Two-sided bounds on the π ionization energies of 3-borylfuran

3-Borylfuran, C₄H₅BO, is the planar ring O–CH–C(BH₂)–CH–CH, numbered 1 to 5 in that order, with B6 on C3. The ring atoms lie on a circle in the yz plane, with z pointing from its centre to O1 and numbers increasing from +z towards +y, and outside bonds are radial (120° angles within substituents). It has O1–C2 = 1.33, C2–C3 = 1.39, C3–C4 = 1.45, C4–C5 = 1.37, C5–O1 = 1.35, C3–B6 = 1.53, C–H = 1.09 and B–H = 1.19 Å. Ĥ is the Coulomb Hamiltonian of 6 π electrons (36 more are frozen) in 6 orbitals: π₁² π₂² π₃² of Hartree–Fock (RHF) in cc-pVDZ, and the 3 virtual π combinations closest to the STO-3G space. Its rounded integrals define a finite-basis problem, not the continuum one. Energies are in eV, with totals counted from E(RHF) = −253.901 Eh. The Fock levels are π₁ −17.66 (64% on O1), π₂ −10.81 (36% on C3), π₃ −8.83 (37% on C5), π₄ 4.65 (58% on B6), π₅ 7.34 (41% on C5) and π₆ 11.03 (40% on C3). Percentages are uncertified weights of orbitals on atoms and, below, of vectors in excitations i → a of the RHF determinant (only the largest are listed).

ψ is the lowest of 175 ¹A′ states (in Cs). Bound the vertical ionization energies I₁ ≤ I₂ ≤ …, counted within each symmetry, to ²A″ states of C₄H₅BO⁺ in the same orbitals, with trial spaces of up to n + 1 holes and n particles (1h, 2h1p, …) and sharp floors under higher levels. Bounds are rounded outwards. Widths are taken from the printed bounds; other table entries, intermediate steps and diagnostics use unrounded values.

As exceptions, the intervals for I + ε and comparisons between bounds come from the printed numbers. In the tables, the Ritz value θ₁ is an upper bound, and so is rounded up.

A converged Temple bound fixes ψ's energy at −1.3151. Counted from there, Ritz values θ_j are upper bounds on I_j. Let W be the Gram matrix of their residuals, with W₁₁ = σ₁². Let β_m be level m + 1, rounded down after an untimed diagonalization and proved by a Cholesky factorization, so that I_(m+1) ≥ β_m. If θ_m < β_m, the eigenvalues of the m×m matrix θ_j δ_jk − W_jk/√((β_m − θ_j)(β_m − θ_k)) are lower bounds on I₁ to I_m (Lehmann; Temple for m = 1).

²A″ has 210 states, beginning with 93% π₃ hole, 90% π₂ hole, 36% π₁ hole and 31% π₃² → π₄, and β₁ = 10.43, β₂ = 14.71 and β₃ = 16.59. The bare π₃ hole has θ = 8.833 + 1.315, and 30% of its variance is from 2h1p terms; its largest part is 11% π₂² π₃ → π₅². At 3h2p, θ₁ = 9.009, θ₂ = 10.483, W₁₁ = 1.299, W₂₂ = 1.957 and |W₁₂| = 0.1001. Temple gives I₁ ≥ 9.009 − 1.299/(10.43 − 9.009) ≈ 8.09. For m = 2 the diagonal is 9.009 − 1.299/5.701 = 8.78 and 10.483 − 1.957/4.227 = 10.02, and the coupling 0.1001/√(5.701×4.227) = 0.0204, so I₁ ≥ 8.78 and I₂ ≥ 10.02.
space | size | ms | θ₁ | σ₁ | I₁ ≥ (m = 1) | I₁ ≥ (m = 2) | I₁ ≥ (m = 3) | I₂ without β₁ | I₃ without β₂
1h | 3 | 0.8 | 10.15 | 4.78 | −70.93 | −0.05 | – | [5.15, 12.13] | ≤ 18.98
2h1p | 30 | 0.7 | 9.64 | 4.08 | −11.43 | 5.10 | −1.91 | [7.19, 11.36] | [7.84, 15.66]
3h2p | 105 | 1 | 9.01 | 1.14 | 8.09 | 8.78 | 8.83 | [10.09, 10.49] | [12.44, 14.85]
4h3p | 180 | 2 | 8.978 | 0.477 | 8.821 | 8.938 | 8.948 | [10.348, 10.442] | [14.36, 14.74]
5h4p | 207 | 3 | 8.9741 | 0.0416 | 8.9728 | 8.9737 | 8.9738 | [10.4297, 10.4303] | [14.7138, 14.7140]
At 4h3p, m = 3 is 5.2 times as tight as Temple.

The best bounds, including those from β, compare with Koopmans' theorem (ε is the Fock level, as rounded) as follows, for the distinct tabulated levels enclosed to within 2 eV:
state | largest part | I | width/I | Koopmans' −ε | I + ε
1 ²A″ | 93% π₃ hole | [8.9738, 8.9741] | 0.0033% | 8.83 | [0.1438, 0.1441]
2 ²A″ | 90% π₂ hole | [10.43, 10.4303] | 0.0029% | 10.81 | [−0.3800, −0.3797]
3 ²A″ | 36% π₁ hole | [14.7138, 14.7140] | 0.0014% | – | –